Moments of a positive wave function for a sextic potential in three dimensions

(a) A particle in three dimensions has H = −∇² + V with V = r⁶/4 − r⁴ − 2r² (ħ²/2m = 1). E₀ is its lowest energy. Enclose E₀ by the method of Handy and Bessis, with no trial state.
(b) As in (a), with V = r⁶/4 − r⁴ − 4r².

Bounds are rounded outwards (lower ones down, upper ones up). Gaps and percentages come from the rounded numbers as printed.

(a) The ground state has no node, so work among radial states. Here ∇²ψ = ψ″ + 2ψ′/r, with weight r².

The lowest eigenfunction ψ is positive, so μₙ = (r²ⁿ e^(r²/2 − r⁴/8), ψ) are moments of a positive measure; set μ₀ = 1. Moving H onto the test function gives Eμₙ = (H(r²ⁿ e^(r²/2 − r⁴/8)), ψ), which fixes each next moment.

Eμ₀ = −3μ₀ − μ₁/2 gives μ₁ = −2E − 6. Now μ₁ ≥ 0, that is E ≤ −3.

Eμ₁ = −6μ₀ − 7μ₁ + 3μ₂/2 gives μ₂ = (−4E² − 40E − 72)/3. By Cauchy–Schwarz, μ₀μ₂ − μ₁² ≥ 0, that is −4E² − 28E − 45 ≥ 0. Its real zeros are near −4.5000 and −2.50. It is negative for E ≤ −4.51, so E₀ > −4.51.

Eμ₂ = −20μ₁ − 11μ₂ + 7μ₃/2 gives μ₃ = (−8E³ − 168E² − 1264E − 2304)/21. By Cauchy–Schwarz, μ₁μ₃ − μ₂² ≥ 0, that is −4E⁴ − 68E³ − 289E² − 234E + 324 ≥ 0. Its real zeros are near −11.0, −4.1902, −2.55 and 0.692. It is negative on [−4.19, −3], so E₀ < −4.19.

So −4.51 ≤ E₀ ≤ −4.19, a gap of 7.7% of the zero-point energy (4.18). Numerically (uncertified) E₀ ≈ −4.354. On the same scale the lower bound misses it by 3.7%, and the upper bounds −3.00 and −4.19 by 32% and 3.9%.

(b) Eμ₀ = −3μ₀ − 5μ₁/2 gives μ₁ = (−2E − 6)/5. Now μ₁ ≥ 0, that is E ≤ −3.

Eμ₁ = −6μ₀ − 7μ₁ − μ₂/2 gives μ₂ = (4E² + 40E + 24)/5. By Cauchy–Schwarz, μ₀μ₂ − μ₁² ≥ 0, that is 4E² + 44E + 21 ≥ 0. Its real zeros are near −10.5000 and −0.500. It is negative on [−10.49, −3], so E₀ < −10.49.

Eμ₂ = −20μ₁ − 11μ₂ + 3μ₃/2 gives μ₃ = (8E³ + 168E² + 848E + 288)/15. By Cauchy–Schwarz, μ₁μ₃ − μ₂² ≥ 0, that is −4E⁴ − 84E³ − 505E² − 714E − 216 ≥ 0. Its real zeros are near −10.78762, −8.36, −1.43 and −0.417. It is negative for E ≤ −10.788, so E₀ > −10.788.

Eμ₃ = −42μ₂ − 15μ₃ + 7μ₄/2 gives μ₄ = (16E⁴ + 576E³ + 7744E² + 36096E + 14688)/105. By Cauchy–Schwarz, μ₂μ₄ − μ₃² ≥ 0, that is −4E⁶ − 156E⁵ − 2021E⁴ − 9732E³ − 10090E² + 14724E + 7452 ≥ 0. Its real zeros are near −17.9, −10.66148, −8.32, −2.74, −0.428 and 1.00. It is negative on [−10.661, −10.49], so E₀ < −10.661.

So −10.788 ≤ E₀ ≤ −10.661, a gap of 2.4% of the zero-point energy (5.28). Numerically (uncertified) E₀ ≈ −10.7203. On the same scale the lower bound misses it by 1.3%, and the upper bounds −3.000, −10.490 and −10.661 by 146%, 4.4% and 1.1%.